Which solvable potential comes closest to a string-breaking potential for bottomonium?

In the continuum in three dimensions, H = −0.2∇² + V(r), in GeV and GeV⁻¹, for two quarks of mass 5, with V(r) = −0.5/r + 2(1 − e^(−0.1r)). With n radial nodes, bound the levels (n = 0, ℓ = 3), (n = 1, ℓ = 2), (n = 2, ℓ = 1) and (n = 2, ℓ = 3) by pointwise comparison with solvable potentials. Errors, in brackets, are relative to the binding energy below V(∞) = 2.

Bounds are rounded outwards (lower ones down, upper ones up). Errors and the gap come from the printed numbers.

Let U be V plus the centrifugal term. If U − W ≥ c everywhere, min–max puts each level above c plus W's level, and U − W ≤ c puts it below. Each c is proved in interval arithmetic, for rounded parameters. Only some of the forms tried are listed. On each side the last is the best, leaving aside any that barely improves on a simpler one. Errors are measured from the middle of the node count's interval.

For n = 0, ℓ = 3, U = −0.5/r + 2(1 − e^(−0.1r)) + 2.4/r², and a validated node count gives 0.74223 < E < 0.74224.
- The Coulomb form, W = 0.2[s(s − 1)/r² − b/r], has the level 0.2[−b²/(2n + 2s)²]. With s = 4 and b = 9.91: W = 2.4/r² − 1.982/r and U − W ≥ 1.0108, tightest at r ≈ 3.2. Adding 0.2[−(9.91/8)²] ≈ −0.3069 gives E ≥ 0.703 (3.1%).
- The Pöschl–Teller form, W = 0.2[α²s(s − 1)/sinh²(αr) − α²b(b + 1) sech²(αr)], has the level 0.2[−α²(b − s − 2n)²] if b > s + 2n. With α = 0.21, s = 3.48 and b = 9.85: W = 0.076120128/sinh²(0.21r) − 0.94261545 sech²(0.21r) and U − W ≥ 1.09781, tightest at r ≈ 2.3 and 4.2. Adding 0.2[−(0.21·6.37)²] ≈ −0.35789 gives E ≥ 0.7399 (0.19%).
- From below, the search found no gain from moving s away from 4 in the Coulomb form.
- The oscillator form, W = 0.2[s(s − 1)/r² + b²r²], has the level 0.2[b(4n + 2s + 1)]. With s = 4 and b = 0.355: W = 2.4/r² + 0.025205r² and U − W ≤ 0.1392, tightest at r ≈ 3.6. Adding 0.2[0.355·9] ≈ 0.6390 gives E ≤ 0.779 (2.9%).
- Pöschl–Teller, with α = 0.13, s = 4 and b = 23.6: W = 0.04056/sinh²(0.13r) − 1.9622928 sech²(0.13r) and U − W ≤ 2.0671, tightest at r ≈ 3.6. Adding 0.2[−(0.13·19.6)²] ≈ −1.2985 gives E ≤ 0.769 (2.1%).
- The trigonometric Rosen–Morse form, W = 0.2[s(s − 1)α²/sin²(αr) − bα cot(αr)], has the level 0.2[−b²/(2n + 2s)² + α²(n + s)²] inside a wall at π/α. With α = 0.26, s = 4.77 and b = 10.4: W = 0.243128808/sin²(0.26r) − 0.5408 cot(0.26r) and U − W ≤ 0.675, tightest at r ≈ 4.2. Adding 0.2[1.2402² − (10.4/9.54)²] ≈ 0.06994 gives E ≤ 0.7450 (0.22%).
- From above, the search found no gain from moving s away from 4 in the oscillator form.
The gap is 0.41%. This is how far the two best curves lie from U:
r | 1.8 | 2.5 | 3.4 | 4.5 | 5.6
probability inside r | 2% | 15% | 50% | 86% | 98%
Pöschl–Teller, below | 0.00633 | 0.00048 | 0.00107 | 0.00042 | 0.01082
trigonometric Rosen–Morse, above | 0.00742 | 0.00105 | 0.00114 | 0.00048 | 0.01418

For n = 1, ℓ = 2, U = −0.5/r + 2(1 − e^(−0.1r)) + 1.2/r², and a validated node count gives 0.81707 < E < 0.81708.
- Coulomb, with s = 3 and b = 9.93: W = 1.2/r² − 1.986/r and U − W ≥ 1.012, tightest at r ≈ 3.2. Adding 0.2[−(9.93/8)²] ≈ −0.308 gives E ≥ 0.70 (9.9%).
- Pöschl–Teller, with α = 0.22, s = 2.5 and b = 9.85: W = 0.0363/sinh²(0.22r) − 1.0345258 sech²(0.22r) and U − W ≥ 1.08602, tightest at r ≈ 1.5 and 4.9. Adding 0.2[−(0.22·5.35)²] ≈ −0.27707 gives E ≥ 0.8089 (0.69%).
- Oscillator, with s = 3 and b = 0.307: W = 1.2/r² + 0.0188498r² and U − W ≤ 0.2344, tightest at r ≈ 4.2. Adding 0.2[0.307·11] ≈ 0.6754 gives E ≤ 0.910 (7.9%).
- Pöschl–Teller, with α = 0.12, s = 3 and b = 24.7: W = 0.01728/sinh²(0.12r) − 1.8281952 sech²(0.12r) and U − W ≤ 2.0048, tightest at r ≈ 4.2 and ∞. Adding 0.2[−(0.12·19.7)²] ≈ −1.1177 gives E ≤ 0.888 (6.0%).
- Trigonometric Rosen–Morse, with α = 0.27, s = 3.72 and b = 9.23: W = 0.147526272/sin²(0.27r) − 0.49842 cot(0.27r) and U − W ≤ 0.69186, tightest at r ≈ 1.6 and 5.0. Adding 0.2[1.2744² − (9.23/9.44)²] ≈ 0.13362 gives E ≤ 0.8255 (0.71%).

For n = 2, ℓ = 1, U = −0.5/r + 2(1 − e^(−0.1r)) + 0.4/r², and a validated node count gives 0.8867 < E < 0.8868.
- Coulomb, with s = 2 and b = 9.93: W = 0.4/r² − 1.986/r and U − W ≥ 1.012, tightest at r ≈ 3.2. Adding 0.2[−(9.93/8)²] ≈ −0.308 gives E ≥ 0.70 (17%).
- Pöschl–Teller, with α = 0.24, s = 1.48 and b = 9.6: W = 0.008183808/sinh²(0.24r) − 1.1722752 sech²(0.24r) and U − W ≥ 1.0562, tightest at r ≈ 0.93 and 5.2. Adding 0.2[−(0.24·4.12)²] ≈ −0.1955 gives E ≥ 0.860 (2.4%).
- Oscillator, with s = 2 and b = 0.271: W = 0.4/r² + 0.0146882r² and U − W ≤ 0.321, tightest at r ≈ 4.9. Adding 0.2[0.271·13] ≈ 0.705 gives E ≤ 1.03 (13%).
- Pöschl–Teller, with α = 0.11, s = 2 and b = 26.4: W = 0.00484/sinh²(0.11r) − 1.7505312 sech²(0.11r) and U − W ≤ 2.001, tightest at r ≈ 4.9 and ∞. Adding 0.2[−(0.11·20.4)²] ≈ −1.007 gives E ≤ 1.00 (10%).
- Trigonometric Rosen–Morse, with α = 0.28, s = 2.7 and b = 8: W = 0.0719712/sin²(0.28r) − 0.448 cot(0.28r) and U − W ≤ 0.7104, tightest at r ≈ 1.1 and 5.6. Adding 0.2[1.316² − (8/9.4)²] ≈ 0.2015 gives E ≤ 0.912 (2.3%).

For n = 2, ℓ = 3, U = −0.5/r + 2(1 − e^(−0.1r)) + 2.4/r², and a validated node count gives 1.11205 < E < 1.11206.
- Coulomb, with s = 4 and b = 15.7: W = 2.4/r² − 3.14/r and U − W ≥ 1.3113, tightest at r ≈ 4.6. Adding 0.2[−(15.7/12)²] ≈ −0.34235 gives E ≥ 0.968 (16%).
- Pöschl–Teller, with α = 0.16, s = 3.41 and b = 14.6: W = 0.042076672/sinh²(0.16r) − 1.1661312 sech²(0.16r) and U − W ≥ 1.36754, tightest at r ≈ 7.0. Adding 0.2[−(0.16·7.19)²] ≈ −0.26468 gives E ≥ 1.1028 (1.0%).
- Oscillator, with s = 4 and b = 0.219: W = 2.4/r² + 0.0095922r² and U − W ≤ 0.4748, tightest at r ≈ 6.2. Adding 0.2[0.219·17] ≈ 0.7446 gives E ≤ 1.220 (12%).
- Pöschl–Teller, with α = 0.1, s = 4 and b = 28.3: W = 0.024/sinh²(0.1r) − 1.65838 sech²(0.1r) and U − W ≤ 2.0069, tightest at r ≈ 5.8 and ∞. Adding 0.2[−(0.1·20.3)²] ≈ −0.8242 gives E ≤ 1.183 (8.0%).
- Trigonometric Rosen–Morse, with α = 0.19, s = 5.19 and b = 14.5: W = 0.157006842/sin²(0.19r) − 0.551 cot(0.19r) and U − W ≤ 0.9533, tightest at r ≈ 7.0. Adding 0.2[1.3661² − (14.5/14.38)²] ≈ 0.1699 gives E ≤ 1.124 (1.3%).

By these comparisons, the step from (n = 0, ℓ = 3) up to (n = 1, ℓ = 2) is between 0.063 and 0.086, which proves their order.